Two-sided bounds on the ionization energies of NaCN

NaCN is linear, in the order Na–C–N along z. It has Na–C = 2.23 Å and C–N = 1.17 Å. Ĥ is the Coulomb Hamiltonian of 10 electrons (14 more are frozen) in 9 orbitals: 6σ² 7σ² 8σ² 2π⁴ of Hartree–Fock (RHF) in cc-pVDZ, and the span of their 4 most occupied MP2 natural virtuals. Its rounded integrals define a finite-basis problem, not the continuum one. Energies are in eV, with totals counted from E(RHF) = −254.182 Eh. The Fock levels are 6σ −30.04 (58% on N), 7σ −14.28 (62% on N), 8σ −10.88 (50% on C), 2π −9.98 (55% on N), 3π 11.52 (54% on C), 9σ 16.88 and 10σ 33.95 (56% on C). Percentages are uncertified weights of orbitals on atoms and, below, of vectors in excitations i → a of the RHF determinant (only the largest are listed).

ψ is the lowest of 1436 ¹A₁ states (in C₂v). Bound the vertical ionization energies I₁ ≤ I₂ ≤ …, counted within each symmetry, to ²B₂ and ²A₁ states of NaCN⁺ in the same orbitals, with trial spaces of up to n + 1 holes and n particles (1h, 2h1p, …) and sharp floors under higher levels. Bounds are rounded outwards. Widths are taken from the printed bounds; other table entries, intermediate steps and diagnostics use unrounded values.

As exceptions, the intervals for I + ε and comparisons between bounds come from the printed numbers. In the tables, the Ritz value θ₁ is an upper bound, and so is rounded up.

A converged Temple bound fixes ψ's energy at −3.7402. Counted from there, Ritz values θ_j are upper bounds on I_j. Let W be the Gram matrix of their residuals, with W₁₁ = σ₁². Let β_m be level m + 1, rounded down after an untimed diagonalization and proved by a Cholesky factorization, so that I_(m+1) ≥ β_m. If θ_m < β_m, the eigenvalues of the m×m matrix θ_j δ_jk − W_jk/√((β_m − θ_j)(β_m − θ_k)) are lower bounds on I₁ to I_m (Lehmann; Temple for m = 1).

²B₂ has 2200 states, beginning with 91% 2π hole, 85% 2π² → 3π, 64% 8σ² → 3π and 95% 2π² → 3π, and β₁ = 19.07, β₂ = 19.27 and β₃ = 20.33. The bare 2π hole has θ = 9.978 + 3.740, and 14% of its variance is from 2h1p terms; its largest part is 20% 2π³ → 3π². At 5h4p, θ₁ = 10.157, θ₂ = 19.091, W₁₁ = 0.6889, W₂₂ = 1.480 and |W₁₂| = 0.1418. Temple gives I₁ ≥ 10.157 − 0.6889/(19.07 − 10.157) ≈ 10.07. For m = 2 the diagonal is 10.157 − 0.6889/9.113 = 10.08 and 19.091 − 1.480/0.179 = 10.82, and the coupling 0.1418/√(9.113×0.179) = 0.111, so I₁ ≥ 10.06 and I₂ ≥ 10.84.
space | size | ms | θ₁ | σ₁ | I₁ ≥ (m = 1) | I₁ ≥ (m = 2) | I₁ ≥ (m = 3) | I₂ without β₁
1h | 1 | 6 | 13.72 | 13.5 | −20.13 | – | – | –
2h1p | 26 | 17 | 12.79 | 12.1 | −10.40 | – | – | ≤ 20.96
3h2p | 200 | 22 | 10.39 | 4.51 | 8.04 | – | – | ≤ 20.22
4h3p | 725 | 84 | 10.26 | 3.22 | 9.08 | −14.80 | 4.88 | [9.23, 19.14]
5h4p | 1475 | 520 | 10.157 | 0.830 | 10.079 | 10.065 | 10.088 | [14.59, 19.10]
6h5p | 2000 | 1600 | 10.153 | 0.369 | 10.137 | 10.137 | 10.138 | [18.997, 19.077]
At 4h3p, m = 2 is 21 times looser than Temple.

²A₁ has 2308 states, beginning with 85% 8σ hole, 79% 7σ hole, 87% 8σ 2π → 3π and 91% 8σ 2π → 3π, and β₁ = 12.05, β₂ = 19.01 and β₃ = 19.93. The bare 8σ hole has θ = 10.880 + 3.740, and 26% of its variance is from 2h1p terms; its largest part is 30% 8σ 2π² → 3π². At 4h3p, Temple gives I₁ ≥ 9.723 − 3.665²/(12.05 − 9.723) > 3.94.
space | size | ms | θ₁ | σ₁ | I₁ ≥ (m = 1) | I₁ ≥ (m = 2) | I₁ ≥ (m = 3) | I₂ without β₁
1h | 3 | 16 | 14.63 | 15.7 | – | −268 | – | [−41.47, 18.02]
2h1p | 37 | 16 | 12.42 | 12.0 | – | −23.84 | – | [−8.70, 14.92]
3h2p | 229 | 20 | 10.10 | 6.46 | −11.30 | 4.30 | – | [5.95, 12.73]
4h3p | 767 | 70 | 9.73 | 3.67 | 3.94 | 8.18 | 4.86 | [10.31, 12.21]
5h4p | 1541 | 600 | 9.60 | 1.60 | 8.55 | 9.31 | 9.34 | [11.68, 12.09]
6h5p | 2079 | 2000 | 9.573 | 0.555 | 9.448 | 9.539 | 9.542 | [12.022, 12.059]
At 5h4p, m = 3 is 4.0 times as tight as Temple.

The best bounds, including those from β, compare with Koopmans' theorem (ε is the Fock level, as rounded) as follows, for the distinct tabulated levels enclosed to within 2 eV:
state | largest part | I | width/I | Koopmans' −ε | I + ε
1 ²A₁ | 85% 8σ hole | [9.542, 9.573] | 0.32% | 10.88 | [−1.338, −1.307]
1 ²B₂ | 91% 2π hole | [10.138, 10.153] | 0.15% | 9.98 | [0.158, 0.173]
2 ²A₁ | 79% 7σ hole | [12.05, 12.059] | 0.075% | 14.28 | [−2.230, −2.221]
2 ²B₂ | 85% 2π² → 3π | [19.07, 19.077] | 0.037% | – | –

So 1 ²A₁ lies at least 0.565 eV below 1 ²B₂, against Koopmans' order.